When do the charges 3 and −5 bind the state (0,1,2)?

An electron in ℝ³ has H = −½Δ − 3/r_A + 5/r_B in atomic units, with A and B fixed R apart. In ξ = (r_A+r_B)/R and η = (r_B−r_A)/R, that state has axial angular momentum m = 2, no node in ξ and one node in η. We enclose the critical distance R* beyond which its energy E is negative.

Bounds are rounded outwards (lower ones down, upper ones up). Gaps and percentages come from the printed bounds, and the last table's shares are rounded down.

Far apart it is A's n = 4 parabolic state with n₁ = 0 and n₂ = 1, and E ≈ −9/32 + 5/R + 10/R², whose first two terms cancel at R = 160/9. By scaling, a level once bound stays so as R grows. At zero energy, 2r_Ar_B·H splits into X = −∂(ξ²−1)∂ + 4/(ξ²−1) + 2Rξ and Y = −∂(1−η²)∂ + 4/(1−η²) − 8Rη. The state is bound exactly when X's lowest eigenvalue α and Y's second β have α + β < 0.
Put κ² = 4R and x = κ(ξ−1). Expand in Laguerre functions, f = x e^(−x/2) Σ cₖLₖ⁽²⁾(x), whose squared norms go as the binomials C(k+2,2). X is the diagonal κ(2k+3) + κ²/2 + ¼, plus D†D with D = x d/dx + ½, minus 2κ/(x+2κ). D†D is a sum of squares, Σ ¼C(k+2,2)[k·cₖ₋₁ − (k+3)cₖ₊₁]². The last term is −1 plus more squares, since f²x/(x+2κ) is the minimum of (f−d)² + xd²/(2κ) over a second series d with coefficients dₖ. On series Σ (2l+1)uₗPₗ⁽²⁾(η) of associated Legendre functions, Y has the form Σ C(l+2,4)[(2l+1)(l²+l−8R)uₗ² + 8R(l+3)(uₗ−uₗ₊₁)²]. Dropping squares lowers every eigenvalue, setting coefficients to zero raises it, and the negative pivots of Gaussian elimination count a form's negative eigenvalues. Forms are shown rounded, but their pivots come from the exact ones.

Take κ = 8.4, so R = 17.64, and drop the squares that reach k ≥ 3 or l ≥ 13. X − 60 leaves a tail ≥ 50.1 and
−0.27c₀² + 49.59c₁² + 200.0c₂² + 0.25(3c₁)² + 0.75(c₀ − 4c₂)² + (c₀ − d₀)² + 3(c₁ − d₁)² + 6(c₂ − d₂)² + 0.1786(d₀ − d₁)² + 0.7143(d₁ − d₂)²,
with the pivots 1.18 (d₀), 0.632 (c₀), 3.83 (d₁), 52.5 (c₁), 6.58 (d₂), 198 (c₂), so α ≥ 60. Y + 60 leaves a tail ≥ 100 and this matrix:
l | diagonal | to l+1 | pivot
2 | 330 | −705.6 | 330
3 | 2520 | −4234 | 1011
4 | 10800 | −14818 | −6923
5 | 34650 | −39514 | 66364
6 | 92820 | −88906 | 69293
7 | 219240 | −177811 | 105171
8 | 471240 | −325987 | 170618
9 | 940500 | −558835 | 317660
10 | 1767150 | −908107 | 784034
11 | 3157440 | −1.413×10⁶ | 2.11×10⁶
12 | 3.286×10⁶ | – | 2.34×10⁶
With one negative pivot, β ≥ −60, so R* ≥ 17.64.

Take κ = 8.7, so R = 18.9225, and zero the coefficients with k ≥ 3 or l ≥ 13. X − 65 leaves the form
−1.805c₀² + 46.79c₁² + 198.0c₂² + 0.25(3c₁)² + 0.75(c₀ − 4c₂)² + 1.5(2c₁)² + 2.5(3c₂)² + (c₀ − d₀)² + 3(c₁ − d₁)² + 6(c₂ − d₂)² + 0.1724(d₀ − d₁)² + 0.6897(d₁ − d₂)² + 1.724d₂²,
with the pivots 1.17 (d₀), −0.908 (c₀), 3.86 (d₁), 55.7 (c₁), 8.29 (d₂), 244 (c₂), so α < 65. Y + 65 leaves this matrix:
l | diagonal | to l+1 | pivot
2 | 355 | −756.9 | 355
3 | 2695 | −4541 | 1081
4 | 11475 | −15895 | −7600
5 | 36575 | −42386 | 69817
6 | 97370 | −95369 | 71637
7 | 228690 | −190739 | 101726
8 | 489090 | −349688 | 131449
9 | 971850 | −599465 | 41589
10 | 1819125 | −974130 | −6.82×10⁶
11 | 3239665 | −1.515×10⁶ | 3.38×10⁶
12 | 5530525 | – | 4.85×10⁶
With 2 negative pivots, β < −65, so R* < 18.9225.

With R tuned, longer cuts close in on R*:
Laguerre terms | Legendre terms | R* ≥ | R* < | gap/R* | time
2 | 3 | 7.67 | none | – | 10 ms
2 | 5 | 12.8 | 45.0 | 177% | 10 ms
2 | 7 | 14.7 | 20.0 | 29% | 20 ms
2 | 9 | 17.44 | 18.28 | 4.6% | 20 ms
3 | 11 | 18.149 | 18.165 | 0.088% | 20 ms
3 | 13 | 18.1603 | 18.1621 | 0.0099% | 30 ms
4 | 13 | 18.1605 | 18.1620 | 0.0083% | 30 ms
6 | 13 | 18.16179 | 18.16191 | 0.00066% | 30 ms
6 | 15 | 18.161879 | 18.161891 | 6.6×10⁻⁵% | 40 ms
The estimate 160/9 was 2.1% too small.

Past 18.2, separation at E < 0 encloses the energy:
R | E | share of −9/32, at least | large-R series
20 | [−0.0233, −0.0232] | 8.2% | −0.00625
24 | [−0.0642, −0.0641] | 22% | −0.0556
29 | [−0.102, −0.101] | 35% | −0.0969
36 | [−0.137, −0.136] | 48% | −0.135
54 | [−0.186, −0.185] | 65% | −0.185
91 | [−0.226, −0.225] | 80% | −0.225